A two-dimensional donor in a lens-shaped cavity and an electric field

Hard parabolas keep an electron to r + z < 2 and r − z < 8, with H = −½∇² − 1/r + 0.05z, in effective atomic units. Enclose E, the lowest level that is odd in y, in the continuum (y, z) plane.

Bounds are rounded outwards (lower ones down, upper ones up), as are the least and greatest ratios before they are added. Gaps come from the printed numbers.

The cavity runs from z = −4 to 1, so the free atom gives E ≥ −2/9 − 0.2.

With ξ = r + z, η = r − z and ψ = y f(ξ)g(η), r(H − ε)ψ/ψ = α(ξ) + β(η) − 1, where
  αf = −ξf″ − 1.5f′ + (0.0125ξ² − ½εξ)f,
  βg = −ηg″ − 1.5g′ + (−0.0125η² − ½εη)g.
For positive f and g that vanish at the wall, min α + min β ≥ 1 proves E ≥ ε, and max α + max β ≤ 1 proves E ≤ ε, since (H − ε)ψ/ψ then has one sign (Barta). Put ξ = 2t in f and η = 8t in g, with derivatives in t from now on. When a quotient's numerator and denominator are expanded in t^j(1 − t)^(n − j), it is a weighted mean of the ratios of their coefficients.

At ε = 0.23:
  αf = −½t f″ − 0.75f′ − (0.23t − 0.05t²)f, and a finite α needs f″(1) = −(3/2)f′(1),
  f = (1 − t)(15 − 8t + t²) = 15 − 23t + 9t² − t³,
  α = (17.25 − 8.7t + 2.59t² − 0.63t³ + 0.05t⁴)/(15 − 8t + t²),
  with ratios 17.25/15 ≈ 1.1500, 60.3/52 ≈ 1.1596, 79.99/67 ≈ 1.1939, 47.45/38 ≈ 1.2487, 10.56/8 ≈ 1.3200.
  βg = −0.125t g″ − 0.1875g′ − (0.92t + 0.8t²)g, and a finite β needs g″(1) = −(3/2)g′(1),
  g = (1 − t)(9 + 15t + 4t² − 8t³ − 9t⁴ + 5t⁵) = 9 + 6t − 11t² − 12t³ − t⁴ + 14t⁵ − 5t⁶,
  β = (−1.125 − 2.53t + ½t² + 8.07t³ − 20.215t⁴ + 14.68t⁵ + 2.6t⁶ − 4t⁷)/(9 + 15t + 4t² − 8t³ − 9t⁴ + 5t⁵),
  with ratios −1.125/9 ≈ −0.1250, −10.405/78 ≈ −0.1334, −38.305/283 ≈ −0.1354, −66.755/552 ≈ −0.1209, −72.91/614 ≈ −0.1187, −54.12/384 ≈ −0.1409, −16.96/124 ≈ −0.1368, −2.02/16 ≈ −0.1263.
Since 1.150 − 0.141 > 1, E ≥ 0.23.

At ε = 0.27:
  αf = −½t f″ − 0.75f′ − (0.27t − 0.05t²)f,
  f = (1 − t)(23 − 13t + 2t²) = 23 − 36t + 15t² − 2t³,
  α = (27 − 16.71t + 4.66t² − 1.19t³ + 0.1t⁴)/(23 − 13t + 2t²),
  with ratios 27/23 ≈ 1.1739, 91.29/79 ≈ 1.1556, 116.53/101 ≈ 1.1538, 66/57 ≈ 1.1579, 13.86/12 ≈ 1.1550.
  βg = −0.125t g″ − 0.1875g′ − (1.08t + 0.8t²)g,
  g = (1 − t)(2 + 4t + t² − t³ − 4t⁴ + 2t⁵) = 2 + 2t − 3t² − 2t³ − 3t⁴ + 6t⁵ − 2t⁶,
  β = (−0.375 − 0.66t − 1.795t² + 6.595t³ − 9.47t⁴ + 5.12t⁵ + 1.04t⁶ − 1.6t⁷)/(2 + 4t + t² − t³ − 4t⁴ + 2t⁵),
  with ratios −0.375/2 ≈ −0.1875, −3.285/18 ≈ −0.1825, −13.63/67 ≈ −0.2034, −25.405/134 ≈ −0.1896, −27.365/152 ≈ −0.1800, −19.445/96 ≈ −0.2026, −6.31/31 ≈ −0.2035, −1.145/4 ≈ −0.2863.
Since 1.174 − 0.180 < 1, E ≤ 0.27.

Polynomials fitted to flatten α and β do better, and are checked exactly. Numerical solutions guide the fits and each ε. The ranges are taken at ε ≈ E, and gaps are relative to the rise 0.476 above the free level. Degree 2 gave no enclosure.
degree | range of α | range of β | lower | upper | relative gap | seconds
3 | 0.0099 | 0.34 | 0.11 | 0.33 | 0.46 | 0.1
4 | 0.0048 | 0.14 | 0.214 | 0.302 | 0.18 | 0.1
6 | 3.3e-6 | 0.0014 | 0.25323 | 0.25398 | 0.0016 | 0.1
8 | 8.5e-9 | 1.2e-4 | 0.253572 | 0.253638 | 1.4e-4 | 0.1
11 | 1.6e-13 | 1.3e-7 | 0.253605218 | 0.253605286 | 1.4e-7 | 0.1
α and β approach the separation constants 1.167 and −0.167 (uncertified).

Varying the coefficient of z:
coefficient of z | lower | upper
−0.05 | 0.41143 | 0.41144
0 | 0.33471 | 0.33472
0.05 | 0.25360 | 0.25361
0.1 | 0.16822 | 0.16823
E is concave in that coefficient, so at 0.05 the chords give −1.708 ≤ ⟨z⟩ ≤ −1.622.